Moment bounds for two spin-1 ions joined by two ligands at 95°

The cluster has eight orbitals and 12 electrons, with model parameters in eV:
- ions A and B: orbitals d₁ and d₂ at ε = −3.4; U = 5, J = 0.8
- ligands L and M: orbitals x and y at ε = −8; U = 4, J = 0.8
Each atom has Σ εᵢnᵢ + U Σ nᵢ↑nᵢ↓, plus Kanamori's (U − 5J/2)nᵢnⱼ − 2J Sᵢ·Sⱼ + J(c†ᵢ↑c†ᵢ↓cⱼ↓cⱼ↑ + h.c.) for each pair of its orbitals. The hopping −t Σσ (c†ᵢσ cⱼσ + h.c.) has t = 0.88 for A(d₁)–L(x) and A(d₁)–M(x); t = −0.88 for B(d₁)–L(x) and B(d₁)–M(x); t = 0.81 for A(d₁)–L(y), B(d₁)–L(y), A(d₁)–M(y) and B(d₁)–M(y); t = 0.1 for A(d₁)–B(d₁).

E(S) is this finite model's lowest energy with total spin S, measured from −40.4 eV, the rounded minimum without hopping. Do high-degree operators on single atoms or bilinears between atoms give the better lower bound?

Bounds are rounded outwards (lower ones down, upper ones up). Gaps and percentages come from the printed numbers, and those marked ≤ are rounded up.

Writing n(s) for n electrons with spin s, the interacting atoms have these lowest energies at and near their fillings:
- A and B: 1(1/2) at −3.4; 2(0) at −2.6; 2(1) at −4.2; 3(1/2) at 0.8
- L and M: 2(0) at −12.8; 2(1) at −14.4; 3(1/2) at −16; 4(0) at −16

Without hopping, a lowest state has 2(1) on A, 4(0) on L, 4(0) on M and 2(1) on B, at −4.2 − 16 − 16 − 4.2. With it, numerical eigenvectors give E(0) ≤ −1.04018, E(1) ≤ −1.03696 and E(2) ≤ −1.03045. For certified lower bounds we minimize ⟨H⟩ over symmetric moments that make ⟨X†Y⟩ positive semidefinite for X and Y in one list for the whole cluster, in a state annihilated by Σnᵢ − 12, by the total Sᶻ − S and S⁺, and by operators that lead to an impossible sector. The list always has 1, c, c† and the bilinears within each atom.

One route adds the bilinears between atoms, which gives the D, Q and G conditions. The other makes each interacting atom's density matrix positive, and adds the spin-½ parts of its cubic operators c†cc and quintic ones c†c†ccc, with adjoints, in which just one orbital, a hopping one, appears an odd number of times. For example, with A's orbitals numbered in order, the commutator of c₁↑ with that atom's energy is −3.4c₁↑ + 5n₁↓c₁↑ + 2.6n₂↑c₁↑ + 3.4n₂↓c₁↑ − 0.8S⁻₂c₁↓ + 0.8c†₁↓c₂↓c₂↑. Spin dressing adds Sᶻc↑ + S⁻c↓, with an ion's spin and another atom's hopping electron.

constraints | moments for each S | seconds | E(0) ≥ | E(1) ≥ | E(2) ≥ | gap/|E(0)|
atomic density matrices | 111, 225, 225 | 0.3 | −1.377 | −1.293 | −1.0356 | 32%
those + cubic | 283, 569, 569 | 1.7 | −1.1170 | −1.0950 | −1.03050 | 7.4%
those + cubic + quintic | 679, 1361, 1361 | 11 | −1.1075 | −1.0904 | −1.03050 | 6.5%
DQG | 289, 696, 696 | 2.4 | −1.0414 | −1.03702 | −1.03046 | 0.12%
DQG + atomic density matrices | 299, 713, 713 | 7.0 | −1.0414 | −1.03702 | −1.03046 | 0.12%
both routes | 811, 1737, 1737 | 44 | −1.04079 | −1.03700 | −1.03046 | 0.059%
both + spin dressing | 998, 2137, 2137 | 80 | −1.04043 | −1.03699 | −1.03046 | 0.024%

For the singlet, which hopping takes down to −1.04 eV, the atomic route leaves 55 times the gap that DQG does. The trial states put the triplet 3.22 meV above the singlet, and the table proves at least 3.19 meV. These are some uncertified optimal moments for S = 0, each rounded on its own, where a hop is Σσ (c†c + h.c.).

mean of | first row | with cubic | DQG | last row | trial state, symmetrized
electrons in A(d₁) | 1.000 | 1.034 | 1.084 | 1.084 | 1.084
electrons in A(d₂) | 1.111 | 1.069 | 1.000 | 1.000 | 1.000
electrons in L(x) | 1.899 | 1.941 | 1.949 | 1.950 | 1.950
electrons in L(y) | 1.989 | 1.956 | 1.967 | 1.966 | 1.966
electrons in B(d₁) | 1.000 | 1.034 | 1.084 | 1.084 | 1.084
electrons in B(d₂) | 1.111 | 1.069 | 1.000 | 1.000 | 1.000
spin squared on A | 1.861 | 1.865 | 1.891 | 1.892 | 1.892
spin squared on B | 1.861 | 1.865 | 1.891 | 1.892 | 1.892
hop A(d₁)–L(x) | 0.601 | 0.355 | 0.319 | 0.315 | 0.315
hop A(d₁)–L(y) | 0.065 | 0.275 | 0.235 | 0.239 | 0.240
hop A(d₁)–B(d₁) | 1.598 | 0.191 | 0.179 | 0.158 | 0.155
hop L(x)–B(d₁) | −0.601 | −0.355 | −0.319 | −0.315 | −0.315
spin product of A and B | −1.777 | −1.788 | −1.833 | −1.832 | −1.832

Scaling every hopping changes the comparison as follows.

S | factor | E(S) ≤ | with cubic | gap | DQG | gap
0 | 0.25 | −0.071387 | −0.07191 | 0.73% | −0.071459 | 0.10%
0 | 0.5 | −0.27968 | −0.2862 | 2.3% | −0.28000 | 0.11%
0 | 2 | −3.6183 | −4.107 | 14% | −3.6371 | 0.52%
0 | 4 | −15.5242 | −15.632 | 0.69% | −15.5315 | 0.047%
1 | 0.25 | −0.071244 | −0.07182 | 0.81% | −0.071245 | ≤0.01%
1 | 0.5 | −0.27900 | −0.2847 | 2.0% | −0.27902 | ≤0.01%
1 | 2 | −3.5586 | −3.963 | 11% | −3.5644 | 0.16%
1 | 4 | −12.6040 | −12.835 | 1.8% | −12.6104 | 0.051%
2 | 0.25 | −0.070957 | −0.070958 | ≤0.01% | −0.070958 | ≤0.01%
2 | 0.5 | −0.27765 | −0.27766 | ≤0.01% | −0.27766 | ≤0.01%
2 | 2 | −3.37887 | −3.37931 | 0.013% | −3.37888 | ≤0.01%
2 | 4 | −9.33685 | −9.3380 | 0.012% | −9.33686 | ≤0.01%